The curvature of the energy in N for the spin-1/2 XXZ model on a graph of five sites and five bonds

The bonds ⟨ij⟩ are 1–2, 1–3, 2–4, 3–4, 4–5. H = Σ J [SᵢˣSⱼˣ + SᵢʸSⱼʸ + Δ SᵢᶻSⱼᶻ], in the sector whose total Sᶻ is N below its maximum. With E(N) the lowest eigenvalue, is G = E(N + 1) + E(N − 1) − 2E(N) positive?
  (a) N = 2; J = 4; Δ = −1/2
  (b) N = 2; J = 4; Δ = 4

Bounds are rounded outwards (lower ones down, upper ones up). Percentages come from the rounded numbers as printed.

(a) Take N = 1. Turn sites 1 and 4 by π about z, which reverses the sign of the transverse terms (Marshall). No off-diagonal element is positive, so by Perron–Frobenius some ground state is nonnegative and has every symmetry. Up to the site permutation (2 3), the amplitudes (with their weights) are ψ₁ on ↓↑↑↑↑ (1), ψ₂ on ↑↓↑↑↑ (2), ψ₃ on ↑↑↑↓↑ (1), ψ₄ on ↑↑↑↑↓ (1). The weight w counts the configurations that share an amplitude. H is symmetric for the squared norm Σ wψ², and ⟨H⟩ = Σ wψ(Hψ)/Σ wψ². On the amplitudes, H acts as
  (Hψ)₁ = −(1/2)ψ₁ − 4ψ₂
  (Hψ)₂ = −2ψ₁ − (1/2)ψ₂ − 2ψ₃
  (Hψ)₃ = −4ψ₂ + (1/2)ψ₃ − 2ψ₄
  (Hψ)₄ = −2ψ₃ − (3/2)ψ₄
For any positive ψ, the lowest level is a weighted average of the entry-by-entry ratios Hψ/ψ, as the overlap of ψ with that nonnegative ground state shows. So the least ratio is a lower bound (Barta), while ⟨H⟩ is an upper bound. ψ = (19, 19, 20, 13) gives Hψ = (−171/2, −175/2, −92, −119/2), with ratios of about −4.5, −4.61, −4.6, −4.58. The least gives E(1) ≥ −175/38 ≥ −4.6053, and ⟨H⟩ = (−3249/2 − 3325 − 1840 − 1547/2)/(361 + 722 + 400 + 169) = −7563/1652 ≤ −4.5780.

Take N = 2. The amplitudes (with their weights) are ψ₁ on ↓↓↑↑↑ (2), ψ₂ on ↓↑↑↓↑ (1), ψ₃ on ↓↑↑↑↓ (1), ψ₄ on ↑↓↓↑↑ (1), ψ₅ on ↑↓↑↓↑ (2), ψ₆ on ↑↓↑↑↓ (2), ψ₇ on ↑↑↑↓↓ (1). Now
  (Hψ)₁ = −(1/2)ψ₁ − 2ψ₂ − 2ψ₄
  (Hψ)₂ = −4ψ₁ + (5/2)ψ₂ − 2ψ₃ − 4ψ₅
  (Hψ)₃ = −2ψ₂ + (1/2)ψ₃ − 4ψ₆
  (Hψ)₄ = −4ψ₁ + (3/2)ψ₄ − 4ψ₅
  (Hψ)₅ = −2ψ₂ − 2ψ₄ + (1/2)ψ₅ − 2ψ₆
  (Hψ)₆ = −2ψ₃ − 2ψ₅ + (1/2)ψ₆ − 2ψ₇
  (Hψ)₇ = −4ψ₆ − (1/2)ψ₇
ψ = (23, 31, 26, 28, 27, 24, 19) gives Hψ = (−259/2, −349/2, −145, −158, −305/2, −132, −211/2), with ratios of about −5.63, −5.63, −5.58, −5.64, −5.65, −5.5, −5.55. The least gives E(2) ≥ −305/54 ≥ −5.6482, and ⟨H⟩ = (−5957 − 10819/2 − 3770 − 4424 − 8235 − 6336 − 4009/2)/(1058 + 961 + 676 + 784 + 1458 + 1152 + 361) ≤ −5.6024.

Take N = 3. The amplitudes (with their weights) are ψ₁ on ↓↓↓↑↑ (1), ψ₂ on ↓↓↑↓↑ (2), ψ₃ on ↓↓↑↑↓ (2), ψ₄ on ↓↑↑↓↓ (1), ψ₅ on ↑↓↓↓↑ (1), ψ₆ on ↑↓↓↑↓ (1), ψ₇ on ↑↓↑↓↓ (2). Now
  (Hψ)₁ = −(1/2)ψ₁ − 4ψ₂
  (Hψ)₂ = −2ψ₁ + (1/2)ψ₂ − 2ψ₃ − 2ψ₅
  (Hψ)₃ = −2ψ₂ + (1/2)ψ₃ − 2ψ₄ − 2ψ₆
  (Hψ)₄ = −4ψ₃ + (3/2)ψ₄ − 4ψ₇
  (Hψ)₅ = −4ψ₂ + (1/2)ψ₅ − 2ψ₆
  (Hψ)₆ = −4ψ₃ − 2ψ₅ + (5/2)ψ₆ − 4ψ₇
  (Hψ)₇ = −2ψ₄ − 2ψ₆ − (1/2)ψ₇
ψ = (19, 24, 27, 28, 26, 31, 23) gives Hψ = (−211/2, −132, −305/2, −158, −145, −349/2, −259/2), with ratios of about −5.55, −5.5, −5.65, −5.64, −5.58, −5.63, −5.63. The least gives E(3) ≥ −305/54 ≥ −5.6482, and ⟨H⟩ = (−4009/2 − 6336 − 8235 − 4424 − 3770 − 10819/2 − 5957)/(361 + 1152 + 1458 + 784 + 676 + 961 + 1058) ≤ −5.6024.

Hence G ≥ −5.6482 − 4.6053 − 2·(−5.6024) = 0.9513 and G ≤ −5.6024 − 4.578 − 2·(−5.6482) = 1.116, a range of 16% of the uncertified numerical value 1.025. So G > 0, and at any chemical potential μ strictly between −0.9971 and −0.0458, E − μN is lower at N = 2 than at 1 or 3.

(b) Take N = 1. Up to the site permutation (2 3), the amplitudes (with their weights) are ψ₁ on ↓↑↑↑↑ (1), ψ₂ on ↑↓↑↑↑ (2), ψ₃ on ↑↑↑↓↑ (1), ψ₄ on ↑↑↑↑↓ (1). Now
  (Hψ)₁ = 4ψ₁ − 4ψ₂
  (Hψ)₂ = −2ψ₁ + 4ψ₂ − 2ψ₃
  (Hψ)₃ = −4ψ₂ − 4ψ₃ − 2ψ₄
  (Hψ)₄ = −2ψ₃ + 12ψ₄
ψ = (4, 9, 37, 5) gives Hψ = (−20, −46, −194, −14), with ratios of about −5, −5.11, −5.24, −2.8. The least gives E(1) ≥ −194/37 ≥ −5.2433, and ⟨H⟩ = (−80 − 828 − 7178 − 70)/(16 + 162 + 1369 + 25) = −2039/393 ≤ −5.1882.

Take N = 2. The amplitudes (with their weights) are ψ₁ on ↓↓↑↑↑ (2), ψ₂ on ↓↑↑↓↑ (1), ψ₃ on ↓↑↑↑↓ (1), ψ₄ on ↑↓↓↑↑ (1), ψ₅ on ↑↓↑↓↑ (2), ψ₆ on ↑↓↑↑↓ (2), ψ₇ on ↑↑↑↓↓ (1). Now
  (Hψ)₁ = 4ψ₁ − 2ψ₂ − 2ψ₄
  (Hψ)₂ = −4ψ₁ − 20ψ₂ − 2ψ₃ − 4ψ₅
  (Hψ)₃ = −2ψ₂ − 4ψ₃ − 4ψ₆
  (Hψ)₄ = −4ψ₁ − 12ψ₄ − 4ψ₅
  (Hψ)₅ = −2ψ₂ − 2ψ₄ − 4ψ₅ − 2ψ₆
  (Hψ)₆ = −2ψ₃ − 2ψ₅ − 4ψ₆ − 2ψ₇
  (Hψ)₇ = −4ψ₆ + 4ψ₇
ψ = (2, 21, 3, 3, 3, 1, 1) gives Hψ = (−40, −446, −58, −56, −62, −18, 0), with ratios of about −20, −21.24, −19.33, −18.67, −20.67, −18, 0. The least gives E(2) ≥ −446/21 ≥ −21.2381, and ⟨H⟩ = (−160 − 9366 − 174 − 168 − 372 − 36)/(8 + 441 + 9 + 9 + 18 + 2 + 1) = −2569/122 ≤ −21.0573.

Take N = 3. The amplitudes (with their weights) are ψ₁ on ↓↓↓↑↑ (1), ψ₂ on ↓↓↑↓↑ (2), ψ₃ on ↓↓↑↑↓ (2), ψ₄ on ↓↑↑↓↓ (1), ψ₅ on ↑↓↓↓↑ (1), ψ₆ on ↑↓↓↑↓ (1), ψ₇ on ↑↓↑↓↓ (2). Now
  (Hψ)₁ = 4ψ₁ − 4ψ₂
  (Hψ)₂ = −2ψ₁ − 4ψ₂ − 2ψ₃ − 2ψ₅
  (Hψ)₃ = −2ψ₂ − 4ψ₃ − 2ψ₄ − 2ψ₆
  (Hψ)₄ = −4ψ₃ − 12ψ₄ − 4ψ₇
  (Hψ)₅ = −4ψ₂ − 4ψ₅ − 2ψ₆
  (Hψ)₆ = −4ψ₃ − 2ψ₅ − 20ψ₆ − 4ψ₇
  (Hψ)₇ = −2ψ₄ − 2ψ₆ + 4ψ₇
ψ = (1, 1, 3, 3, 3, 21, 2) gives Hψ = (0, −18, −62, −56, −58, −446, −40), with ratios of about 0, −18, −20.67, −18.67, −19.33, −21.24, −20. The least gives E(3) ≥ −446/21 ≥ −21.2381, and ⟨H⟩ = (−36 − 372 − 168 − 174 − 9366 − 160)/(1 + 2 + 18 + 9 + 9 + 441 + 8) = −2569/122 ≤ −21.0573.

Hence G ≥ −21.2381 − 5.2433 − 2·(−21.0573) = 15.6332 and G ≤ −21.0573 − 5.1882 − 2·(−21.2381) = 16.2307, a range of 3.8% of the numerical value 15.929. So G > 0, and at any chemical potential μ strictly between −15.814 and −0.1808, E − μN is lower at N = 2 than at 1 or 3.